Sums of squares for a spin-½ chain with XIZ, YYX and ZX terms

Each site n ∈ ℤ has a spin ½, with Pauli matrices Xₙ, Yₙ, Zₙ, and

H = Σₙ [−XₙZₙ₊₂ + YₙYₙ₊₁Xₙ₊₂ + ZₙXₙ₊₁].

Bound the ground-state energy per site, e, by writing H as a constant plus squares.

Bounds are rounded outwards (lower ones down, upper ones up). Gaps come from the printed numbers.

Term by term, e ≥ −3. Anticommuting terms do better, with a term shared among its translates where that helps: (0.5Y₁Y₂X₃ − X₂Z₄ + Z₂X₃ + 0.5Y₃Y₄X₅)² = 2.5, so e ≥ −√2.5 ≥ −1.582.

A square A†A has a nonnegative mean, and a Pauli string's lies in [−1, 1]. Write ≃ for equality once summed over translates.
A = 12 − 3Z₃X₄ − 10X₁Z₃ + 5X₂Z₄ − 8X₃Z₅ + 7Y₂Y₃X₄ + 6Y₃Y₄X₅ has A†A = 427 − 72Z₃X₄ − 240X₁Z₃ + 120X₂Z₄ − 192X₃Z₅ + 60X₁X₄ + 168Y₂Y₃X₄ − 70Z₂Y₃Y₄ − 36X₃Z₄X₅ + 144Y₃Y₄X₅ + 96Z₃Y₄Y₅ − 100X₁X₂Z₃Z₄ − 80X₂X₃Z₄Z₅ ≃ 427 − 72Z₁X₂ − 312X₁Z₃ + 60X₁X₄ − 36X₁Z₂X₃ + 312Y₁Y₂X₃ + 26Z₁Y₂Y₃ − 180X₁X₂Z₃Z₄.
B = 10 + 5Z₂X₃ + 2Z₃X₄ − X₁Z₃ − 5X₂Z₄ + 4Y₁Y₂X₃ − Y₂Y₃X₄ + 3Y₃Y₄X₅ has B†B = 181 + 100Z₂X₃ + 40Z₃X₄ − 20X₁Z₃ − 100X₂Z₄ − 4X₁X₄ + 80Y₁Y₂X₃ + 8Z₁Y₂Y₃ − 10X₂Z₃X₄ − 20Y₂Y₃X₄ − 10Z₂Y₃Y₄ + 12X₃Z₄X₅ + 60Y₃Y₄X₅ + 10X₁X₂Z₃Z₄ ≃ 181 + 140Z₁X₂ − 120X₁Z₃ − 4X₁X₄ + 2X₁Z₂X₃ + 120Y₁Y₂X₃ − 2Z₁Y₂Y₃ + 10X₁X₂Z₃Z₄.
The summand of H is then ≃ 0.00038 A†A + 0.00734 B†B − 1.4908 − 0.00024 Z₁X₂ − 0.00064 X₁Z₃ + 0.00656 X₁X₄ − 0.001 X₁Z₂X₃ + 0.00064 Y₁Y₂X₃ + 0.0048 Z₁Y₂Y₃ − 0.005 X₁X₂Z₃Z₄, so e ≥ −1.50968, after subtracting the sizes of the leftover strings.

Matrix-product states of bond dimension χ give e ≤ −1.213 (χ = 2), −1.253 (χ = 4) and −1.257 (χ = 8 to 32). From its unrounded means, the best has ⟨A†A⟩ = 155 and ⟨B†B⟩ = 24. With their weights these contribute 0.059 + 0.176 = 0.235 to its excess of about 0.253 over −1.50968, and the leftover strings the rest. The best product state found has −1.000, which puts the correlation energy at about 0.257. Gaps to −1.257 below are fractions of that.

A semidefinite program finds the best squares built from all strings, of limited length, in a window of sites, with leftover terms of H bounded by their size:

most factors | most sites spanned | window | strings | e ≥ | gap | time
1 | 1 | 4 | 13 | −3 | 678% | 0.01 s
1 | 1 | 12 | 37 | −3 | 678% | 0.02 s
2 | 2 | 4 | 40 | −1.645 | 151% | 0.02 s
2 | 2 | 10 | 112 | −1.584 | 127% | 0.3 s
2 | 3 | 6 | 100 | −1.462 | 80% | 0.1 s
3 | 3 | 4 | 112 | −1.545 | 112% | 0.1 s
3 | 3 | 6 | 208 | −1.353 | 37% | 2 s
2 | 3 | 10 | 184 | −1.452 | 76% | 2 s

So −1.353 ≤ e ≤ −1.257. The lower bound comes from the row (3, 3, 6), by a separate certificate that is not printed. The row (2, 3, 6) falls from −1.462 to −1.526 when the squares may not use Yₙ anywhere, −1.508 without YₙXₙ₊₁, −1.504 without XₙXₙ₊₂, −1.495 without YₙXₙ₊₂, −1.484 without Xₙ, −1.482 without ZₙZₙ₊₁, −1.480 without YₙZₙ₊₁ and −1.479 without XₙYₙ₊₁. Other strings, which it uses no more than these, were not tested.

uncertified mean | best row's optimum | trial state
XₙZₙ₊₂ | 0.543 | 0.474
YₙYₙ₊₁Xₙ₊₂ | −0.378 | −0.316
ZₙXₙ₊₁ | −0.431 | −0.468
XₙXₙ₊₃ | −0.350 | −0.311
XₙZₙ₊₁Xₙ₊₂ | 0.248 | 0.242
ZₙYₙ₊₁Yₙ₊₂ | 0.301 | 0.275
XₙXₙ₊₁Zₙ₊₂Zₙ₊₃ | 0.324 | 0.218